Weighted cluster bounds for the Hubbard model on the kagome bilayer at n = 3/4

Spin-½ electrons move on an infinite two-dimensional lattice with sites A, B, C, D, E and F in each cell. Each cell's bonds, with the far end's cell offset in brackets, are of two types:
  α: A–B, A–C, B–C, D–E, D–F, E–F, B–A(1,0), E–D(1,0), C–A(0,1), F–D(0,1), B–C(1,−1), E–F(1,−1)
  β (between the layers): A–D, B–E, C–F
Each site has five bonds.

  H = −Σ_bonds t T_ij + Σ_sites U d_i,

with T_ij = Σ_σ (c†_iσ c_jσ + h.c.), n_i = n_i↑ + n_i↓ and d_i = n_i↑ n_i↓. Here t = 1 and U = 6. There are n = 3/4 electrons per site, or 9/2 per cell, and e is the ground-state energy per site. How well do clusters of 2 to 8 sites, and stars, bound e from below?

Bounds are rounded outwards (lower ones down, upper ones up), and levels are rounded down unless marked “about”. Unless stated otherwise, gaps and percentages come from the printed numbers.

Single bonds. Sharing each site's terms equally among its bonds writes H − μ Σ n_i, with μ = −2.4, as a sum of two-site operators h.
  α, 12 per cell: h = −T_12 + 1.2(d_1 + d_2) + 0.48(n_1 + n_2). Its covalent and even ionic singlets form [[0.96, −2], [−2, 2.16]]. With N = 0 to 4 electrons the lowest levels are 0, −0.52, 1.56 − 0.2√109 ≥ −0.5281, 1.64 and 4.32.
  β, 3 per cell: the same h as α.
A cell has ⟨Σ n_i⟩ = 4.5, so e ≥ [12 × (−0.5281) + 3 × (−0.5281) − 2.4 × 4.5]/6 ≥ −3.1203.

Stars. Give each site its own terms, with μ = 1, and half of each of its bonds. Its neighbours then enter through a single orbital 2, with hopping ½√(Σt²).
  Σt² = 5 × 1², so h = −√1.25 T_12 + 6 d_1 − n_1, with lowest levels 0, −0.5 − 0.5√6 ≥ −1.7248, −2.4217, 1.5 − 0.5√30 ≥ −1.2387 and 4 for N = 0 to 4.
So e ≥ [6 × (−2.4217) + 1 × 4.5]/6 = −1.6717.

Upper bounds come from trial states. Uncorrelated sites, filled at random so as to minimize just the on-site terms, have energy 0. A Hartree–Fock state (local spins up to 0.29, a net spin of 0.04 per site, densities that differ by up to 0.15 on equivalent sites) gives e ≤ −1.0531. Separate strips holding 11/15 of the bonds, in matrix-product states of bond dimension 50, give e ≤ −1.0080. A gap is the distance from a lower bound to −1.0531, relative to the energy 1.0531 gained over the uncorrelated sites.

Anderson's clusters. Averaging a ground state over the lattice's symmetries keeps its energy and gives equivalent terms equal means. All sites are equivalent. So if a cluster operator h has the same total coefficient, for each type of term, as one cell of H − μ Σ n_i, then 6e − 4.5μ = ⟨h⟩, which is at least the lowest level λ of h over all sectors of particle number and Sᶻ. Each bound has its own best μ, and a cluster's means refer to a mixture of the lowest states of h with the right density. The table gives the lower bound on e when each total is shared equally, and when the shares are optimized. Sites are named by position, so B10 is site B of cell (1,0).
row | sites | shape | bonds | largest sector | equal weights | optimized | gap | seconds
(a) | A00 B00 D00 | path | 1α 1β | 9 | −3.2913 | −2.8978 | 175% | <0.1
(b) | A00 B00 D00 E00 | 4-ring | 2α 2β | 36 | −2.6297 | −2.6297 | 150% | <0.1
(c) | A00 B00 C00 D00 | triangle, one dangling site | 3α 1β | 36 | −2.4503 | −2.1953 | 108% | <0.1
(d) | A00 B00 C00 D00 E00 | triangle, 4-ring | 4α 2β | 100 | −2.2962 | −2.0837 | 98% | 0.1
(e) | A01 B01 C01 E01 C10 | triangle, two dangling sites | 4α 1β | 100 | −2.1730 | −1.8849 | 79% | 0.2
(f) | A00 B00 C00 D00 E00 F00 | two triangles, three 4-rings | 6α 3β | 400 | −1.9751 | −1.9751 | 88% | 0.1
(g) | A01 B01 C01 E01 C10 A11 | two triangles, one dangling site | 6α 1β | 400 | −2.0443 | −1.6520 | 57% | 0.3
(h) | A00 B00 C00 D00 E00 F00 A01 | two triangles, three 4-rings, one dangling site | 7α 3β | 1225 | −1.9442 | −1.7702 | 68% | 1
(i) | A01 B01 C01 D01 E01 C10 A11 | two triangles, 4-ring | 7α 2β | 1225 | −1.9748 | −1.6426 | 56% | 2
(j) | A00 B00 C00 D00 E00 F00 A01 D01 | two triangles, four 4-rings | 8α 4β | 4900 | −1.9693 | −1.7443 | 66% | 3
(k) | A01 B01 C01 E01 F01 A02 C10 A11 | two triangles, 4-ring, one dangling site | 8α 2β | 4900 | −1.9431 | −1.6342 | 55% | 9
With equal weights (j) loses to some smaller cluster. Optimized, (e) with 5 sites beats every equal-weight row. At equal size, optimized (e) beats (d), (g) beats (f), (i) beats (h) and (k) beats (j) despite having fewer bonds.

Number the sites as listed, from 1. Row (a) has bonds α 12, β 13. Its optimized weights, at μ = −0.72, round to
  h = −12 T_12 − 3 T_13 + 19.87 d_1 + 14.18 d_2 + 1.95 d_3 + 3.07 n_1 + 2.89 n_2 − 1.64 n_3.
With 0, 1, 2, … electrons the lowest levels are about 0.00, −9.60, −14.146, −14.147, −12.79, 12.11, 44.64. The proved minimum gives e ≥ [−14.1467 − 0.72 × 4.5]/6 ≥ −2.8978.

Row (e) has bonds α 12 13 23 25, β 24. Its optimized weights, at μ = 0.84, round to
  h = −7.93(T_12 + T_23)/2 − 0.03 T_13 − 4.04 T_25 − 3 T_24 + 4.94(d_1 + d_3)/2 + 27.85 d_2 + 0.12 d_4 + 3.09 d_5 − 0.75(n_1 + n_3)/2 − 3.96 n_2 + 0.05 n_4 − 0.38 n_5.
The levels are about 0.00, −9.89, −15.094, −15.093, −15.088, −14.94, −14.46, −12.59, −10.38, −0.31, 25.92. The proved minimum gives e ≥ [−15.0945 + 0.84 × 4.5]/6 ≥ −1.8858. A separate certificate, not shown, has less rounded coefficients, and its own minimum over all particle numbers gives −1.8849.

Row (g) has bonds α 12 13 23 25 26 56, β 24. Its optimized weights, at μ = 0.86, round to
  h = −12(T_12 + T_23 + T_25 + T_26)/4 − 3 T_24 + 5.75(d_1 + d_3 + d_5 + d_6)/4 + 28.63 d_2 + 1.62 d_4 − 0.65(n_1 + n_3 + n_5 + n_6)/4 − 4.33 n_2 − 0.18 n_4.
The levels are about 0.00, −9.27, −13.743, −13.759, −13.783, −13.782, −13.70, −12.53, −11.36, −10.19, −8.89, −0.43, 25.68. The proved minimum gives e ≥ [−13.7827 + 0.86 × 4.5]/6 ≥ −1.6522. A separate certificate with less rounded coefficients gives −1.6520.

Row (i) has bonds α 12 13 23 26 27 45 67, β 14 25. In its certificate, at μ = 0.97, h is the sum over rows of the coefficient times the average of the operators.
operators | equal share | mean at equal shares (uncertified) | optimized coefficient, rounded
T_ij on α bonds, total −12:
  T_12 | 1/7 | 0.79 | −3.08
  T_13 | 1/7 | 1.23 | −0.12
  T_23 | 1/7 | 0.78 | −2.91
  T_26, T_27 | 2/7 | 0.98 | −5.7
  T_45 | 1/7 | 1.22 | −0.2
  T_67 | 1/7 | 1.37 | 0.01
T_ij on β bonds, total −3:
  T_14 | 1/2 | 0.70 | −0.26
  T_25 | 1/2 | 0.41 | −2.74
d_i, total 36:
  d_1 | 1/7 | 0.08 | 2.93
  d_2 | 1/7 | 0.09 | 26.14
  d_3 | 1/7 | 0.06 | 1.65
  d_4 | 1/7 | 0.06 | 0.74
  d_5 | 1/7 | 0.05 | 1.6
  d_6, d_7 | 2/7 | 0.07 | 2.94
n_i, total −5.82:
  n_1 | 1/7 | 0.74 | −0.6
  n_2 | 1/7 | 0.72 | −3.99
  n_3 | 1/7 | 0.75 | −0.27
  n_4 | 1/7 | 0.76 | −0.13
  n_5 | 1/7 | 0.77 | −0.27
  n_6, n_7 | 2/7 | 0.76 | −0.56
The levels are about 0.00, −8.90, −13.46, −13.85, −14.11, −14.219, −14.226, −14.17, −13.48, −12.40, −11.23, −9.96, −7.98, 0.36, 24.36. The proved minimum gives e ≥ [−14.2259 + 0.97 × 4.5]/6 ≥ −1.6435. A separate certificate with less rounded coefficients gives −1.6426. Equal weights let ⟨T_67⟩ exceed ⟨T_23⟩ by 0.59, and the optimum brings both to about 0.80.

Reweighting (i) gains 0.3322, or 36% of its gap at equal weights. By the unrounded bounds of separate runs, reweighting only T_ij gives 50% of that gain, only d_i gives 2% and only n_i gives under 1%. Reweighting all but T_ij gives 6%, all but d_i gives 57% and all but n_i gives 90%.

The gap 0.5895 of (i) splits among the terms of H by the difference of their uncertified means:
term | coefficient per site | mean in the bound | in the best trial state | part of the gap
T_ij on α bonds | −2 | 0.80351 | 0.67728 | 0.2525
T_ij on β bonds | −0.5 | 0.71962 | 0.40128 | 0.1592
d_i | 6 | 0.05404 | 0.08368 | 0.1778

Result: −1.6342 ≤ e ≤ −1.0531, a gap of 55%. The lower bound comes from row (k), by a separate certificate that is not shown.